The saturation field of the extended Hubbard model on the kagome lattice

Spin-½ electrons move on an infinite two-dimensional lattice with sites A, B and C in each cell. Each cell's bonds, with the far end's cell offset in brackets, are A–B, A–C, B–C, B–A(1,0), C–A(0,1), B–C(1,−1). Each site has four bonds.

  H = Σ_bonds [−t T_ij + V n_i n_j] + Σ_sites U d_i,

with T_ij = Σ_σ (c†_iσ c_jσ + h.c.), n_i = n_i↑ + n_i↓ and d_i = n_i↑ n_i↓. Here t = 1, V = 1.5 and U = 1. There is n = 1 electron per site. A field adds −ω times the total Sᶻ. What is the least ω = ω_c at which the state with all spins up is a ground state?

Bounds are rounded outwards (lower ones down, upper ones up), and Lanczos's values of Δ up. Percentages come from the printed bounds.

A lower bound on ω_c. The polarized state cannot hop, and is an eigenstate of H with energy 3 per site. If one flipped spin changes H by Δ, a dilute gas of them wins for ω < −Δ. Apply S⁻_A − S⁻_B, summed over the cells R with phase exp(ik·R) at k = (0, π). Lanczos's recursion from this state has the diagonal elements 0, −0.5, 0.55, 4973/3740, ≈0.58625 and squared couplings 12, 10, 11407/1200, ≈8.3357. Numbers marked ≈ are rounded from exact fractions, which the later steps use. Two vectors give Δ = −0.25 − √(0.0625 + 12) ≤ −3.7231, and further ones −4.8371, −5.1699 and −5.2774.
A larger basis has every configuration, up to translation, that H reaches in a few steps from a flip within one site. With 135 of them, the lowest Δ is about −5.272 at k = (0, 0), −5.309 at (0, π/2), −5.336 at (0, π), −5.317 at (π/3, −π/3), −5.342 at (2π/3, −2π/3), −5.324 at (2π/3, 2π/3) and −5.336 at (π, π/2). At k = (2π/3, −2π/3) the proved bounds are:
steps | configurations | ω_c is at least
1 | 15 | 4.1831
2 | 39 | 4.9734
3 | 81 | 5.2877
4 | 135 | 5.3419
6 | 285 | 5.3686
9 | 603 | 5.3713
11 | 885 | 5.3714
The flip can also fall apart. A hole at k = (0, 0) changes H by at most −8.0000, and a distant down electron at k = (0, 0) by at most 3.0000, so ω_c ≥ 5, which is no better.

An upper bound. Spread the terms of one cell of H − ωSᶻ − μ Σ n_i over equivalent places in a cluster operator h. The whole is then a positive sum of symmetric copies of h, so if all spins up is lowest in each, it is an exact ground state. The table has the least ω for which this was proved, with each type of term's total shared equally and with the shares optimized. All sites are equivalent. Sites are named by position, so B10 is site B of cell (1,0).
row | sites | bonds | equal weights | optimized | excess over 5.3714 | seconds
(a) | A00 B00 | 1 | 10.882 | 10.882 | 103% | <0.1
(b) | A00 B00 C00 | 3 | 7.436 | 7.436 | 38% | <0.1
(c) | A00 B00 C00 A01 | 4 | 10.313 | 7.082 | 32% | 0.2
(d) | A01 B01 C01 C10 A11 | 6 | 10.586 | 6.512 | 21% | 0.3
(e) | A01 B01 C01 A02 C10 A11 | 7 | 10.861 | 6.475 | 21% | 1
(f) | A01 B01 C01 A10 B10 C10 A11 | 9 | 10.178 | 6.227 | 16% | 4

Row (a), with sites numbered from 1 as listed, has bonds 12. At ω = 10.89 and μ = 4.574, take
  h = −6 T_12 + 3(d_1 + d_2)/2 + 9 n_1 n_2 − 13.722(n_1 + n_2)/2 − 32.67(Sᶻ_1 + Sᶻ_2)/2.
All spins up has −21.057. With Sᶻ lower by ½, 1, 3/2, … the lowest levels exceed that by about 0.03, 0.01, 16.36, 32.67. So ω_c ≤ 10.89. The table's 10.882 has a separate certificate, not shown, with less rounded coefficients.

Row (b) has bonds 12 13 23. At ω = 7.44 and μ = 6.702, take
  h = −6(T_12 + T_13 + T_23)/3 + 3(d_1 + d_2 + d_3)/3 + 9(n_1 n_2 + n_1 n_3 + n_2 n_3)/3 − 20.106(n_1 + n_2 + n_3)/3 − 22.32(Sᶻ_1 + Sᶻ_2 + Sᶻ_3)/3.
All spins up has −22.266. The levels exceed that by about 0.02, 0.005, 3.12, 7.44, 14.90, 22.32. So ω_c ≤ 7.44. The table's 7.436 has a separate certificate.

Row (c) has bonds 12 13 23 34. At ω = 7.09 and μ = 5.881, take
  h = −1.683 T_12 − 3.553(T_13 + T_23)/2 − 0.764 T_34 + 0.841(d_1 + d_2)/2 + 2.758 d_3 − 0.599 d_4 + 1.984 n_1 n_2 + 5.896(n_1 n_3 + n_2 n_3)/2 + 1.12 n_3 n_4 − 8.873(n_1 + n_2)/2 − 7.775 n_3 − 0.995 n_4 − 12.398(Sᶻ_1 + Sᶻ_2)/2 − 7.535 Sᶻ_3 − 1.337 Sᶻ_4.
All spins up has −19.278. The levels exceed that by about 0.003, 0.006, 0.009, 1.08, 3.40, 8.07, 15.69, 21.27. So ω_c ≤ 7.09. The table's 7.082 has a separate certificate.

Row (d) has bonds 12 13 23 24 25 45. At ω = 6.52 and μ = 6.191, take
  h = −4.131(T_12 + T_23 + T_24 + T_25)/4 − 1.869(T_13 + T_45)/2 + 0.592(d_1 + d_3 + d_4 + d_5)/4 + 2.408 d_2 + 6.975(n_1 n_2 + n_2 n_3 + n_2 n_4 + n_2 n_5)/4 + 2.025(n_1 n_3 + n_4 n_5)/2 − 10.916(n_1 + n_3 + n_4 + n_5)/4 − 7.657 n_2 − 12.745(Sᶻ_1 + Sᶻ_3 + Sᶻ_4 + Sᶻ_5)/4 − 6.815 Sᶻ_2.
All spins up has −19.353. The levels exceed that by about 0.002, 0.004, 0.007, 0.65, 1.78, 4.27, 6.49, 9.64, 15.45, 19.56. So ω_c ≤ 6.52. The table's 6.512 has a separate certificate.

Row (f) is best, and equal weights reach only 7.436. Result: 5.3714 ≤ ω_c ≤ 6.227. So no larger complex can lie more than 0.8556 per flip below the best of the trial states. The upper bound comes from row (f), by a separate certificate that is not shown.